Young-diagram inequalities for an SU(4) strip with four sites, two triangles and one square per cell

For each n ∈ ℤ, the sites aₙ, bₙ, cₙ and dₙ have four states (colours), P swaps two sites, and

H = Σₙ [P(aₙ, bₙ) + P(cₙ, dₙ) + P(aₙ, cₙ) + P(bₙ, dₙ) + P(bₙ, cₙ) + P(cₙ, bₙ₊₁) + P(dₙ, aₙ₊₁)].

Bound the ground-state energy per cell, e, in exact rationals.

Bounds and percentage ranges are rounded outwards (lower ends down, upper ends up), but values after ≈ are rounded to the nearest. The gap and percentages come from the printed bounds.

Averaged over n, let x = ⟨P(aₙ, bₙ) + P(cₙ, dₙ)⟩/2, y = ⟨P(aₙ, cₙ) + P(bₙ, dₙ)⟩/2, z = ⟨P(bₙ, cₙ)⟩, u = ⟨P(cₙ, bₙ₊₁)⟩ and v = ⟨P(dₙ, aₙ₊₁)⟩, so that e = 2x + 2y + z + u + v. A block here is two groups of sites, with one coupling inside each and one between them. The sum P(A) of all swaps in a group equals Σ(column − row) over the boxes of its Young diagram, which has at most four rows and is written by row lengths. The swaps across are P(A; B) = P(A ∪ B) − P(A) − P(B), and α⊗β → γ gives the diagrams of A, B and A ∪ B. A block's lowest level, averaged over its images under the lattice's symmetries, is a linear inequality on the means, and a linear program combines these.

Single bonds give x ≥ −1, y ≥ −1, z ≥ −1, u ≥ −1 and v ≥ −1, so e ≥ −2 − 2 − 1 − 1 − 1 = −7. Such blocks of three or four gain nothing in x, y, z, u and v alone.

Blocks of five sites:
- P(a₁, b₁, d₁, b₂; c₁) is least for [211]⊗[1] → [2111], at −5 + 2 = −3, so x + y + z + u ≥ −3 (the last optimum had −4).
Then e = x + (x + y + z + u) + y + v ≥ −1 − 3 − 1 − 1 = −6. An optimal point is x = −1, y = −1, z = −1, u = 0, v = −1. Such blocks of six gain nothing in x, y, z, u and v alone.

Bring in the uncoupled p = ⟨P(cₙ, aₙ₊₁) + P(dₙ, bₙ₊₁)⟩/2, which must cancel in the end:
- P(a₁, b₁, d₁, a₂, b₂; c₁) is least for [221]⊗[1] → [2211], at −5 + 2 = −3, tied with [311]⊗[1] → [3111], so x + y + z + u + p ≥ −3.
- 2P(c₁, a₂; d₁) − P(c₁, a₂) is least for [11]⊗[1] → [111], at 2(−3 + 1) − (−1) = −3, tied with [2]⊗[1] → [21], so 2x + 2v − p ≥ −3.
Then e = (1/2)(x + y + z + u) + (1/2)(x + y + z + u + p) + (1/2)(2x + 2v − p) + y ≥ −3/2 − 3/2 − 3/2 − 1 = −11/2 = −5.5. An optimal point is x = −1/2, y = −1, z = −3/4, u = −3/4, v = −1, p = 0.

Bring in the uncoupled q = ⟨P(bₙ, aₙ₊₁) + P(dₙ, cₙ₊₁)⟩/2, which must cancel in the end:
- P(c₁, a₂, c₂, d₂, a₃; b₂) is least for [221]⊗[1] → [2211], at −5 + 2 = −3, tied with [311]⊗[1] → [3111], so x + y + z + u + q ≥ −3.
- 3P(b₁, c₁, a₂; d₁) − P(b₁, c₁, a₂) is least for [111]⊗[1] → [1111], at 3(−6 + 3) − (−3) = −6, tied with [21]⊗[1] → [211] and [3]⊗[1] → [31], so 3x + 3y − z + 3v − p − q ≥ −6.
Then e = (1/3)(x + y + z + u) + (1/3)(x + y + z + u + p) + (1/3)(x + y + z + u + q) + (1/3)(3x + 3y − z + 3v − p − q) + (1/3)z ≥ −1 − 1 − 1 − 2 − 1/3 = −16/3 ≈ −5.3333. An optimal point is x = −23/24, y = −11/12, z = −1, u = −1/8, v = −11/24, p = 0, q = 0.

All two-group blocks of up to six among seven consecutive sites (ordered a₁, b₁, c₁, d₁, a₂, …), with 15 unknowns, give e ≥ −5.2252 from 10 inequalities, a separate certificate that is not printed. The uncoupled p and q were picked with hindsight, by trying subsets of the means in this program's certificate.

From above, take products of antisymmetrized blocks. A swap is −1 inside one, and between blocks its mean is the chance of equal colours. Periods of 1, 2 and 3 cells were searched.
- Single sites, repeated every cell: give colour 1 to a₁, colour 2 to b₁, colour 3 to c₁ and colour 4 to d₁. Then x = 0, y = 0, z = 0, u = 0 and v = 0, so e ≤ 0.
- Pairs, repeated every cell: antisymmetrize a₁b₁ in colours {1, 2} and c₁d₁ in colours {3, 4}. Then x = −1, y = 0, z = 0, u = 0 and v = 0, so e ≤ −2.
- Up to four sites, repeated every cell: antisymmetrize a₁b₁c₁d₁ in a singlet. Then x = −1, y = −1, z = −1, u = 1/4 and v = 1/4, so e ≤ −9/2 = −4.5.

Numerically, weighted clusters of 8 sites certify e ≥ −4.950 (0.4 s for the best cluster tried), and a matrix-product state of bond dimension 32 certifies e ≤ −4.840 (8 s). The gap between the rational bounds −5.2252 (from all two-group blocks) and −9/2 is 0.725, about 11% of the best upper bound's depth below the infinite-temperature energy of 1.75. By the numerical bounds, the rational lower bound's own error is 37 to 54% of that gap.

The matrix-product state has x = −0.905, y = −0.942, z = −0.960, u = −0.026, v = −0.160, p = 0.403 and q = 0.260 (uncertified). Its excess over −16/3 is the sum of each inequality's slack times its multiplier:

inequality | slack | multiplier | product
x + y + z + u ≥ −3 | 0.167 | 1/3 | 0.056
x + y + z + u + p ≥ −3 | 0.570 | 1/3 | 0.190
x + y + z + u + q ≥ −3 | 0.427 | 1/3 | 0.142
3x + 3y − z + 3v − p − q ≥ −6 | 0.276 | 1/3 | 0.092
z ≥ −1 | 0.040 | 1/3 | 0.013

These products, from the rounded means, add up to 0.493.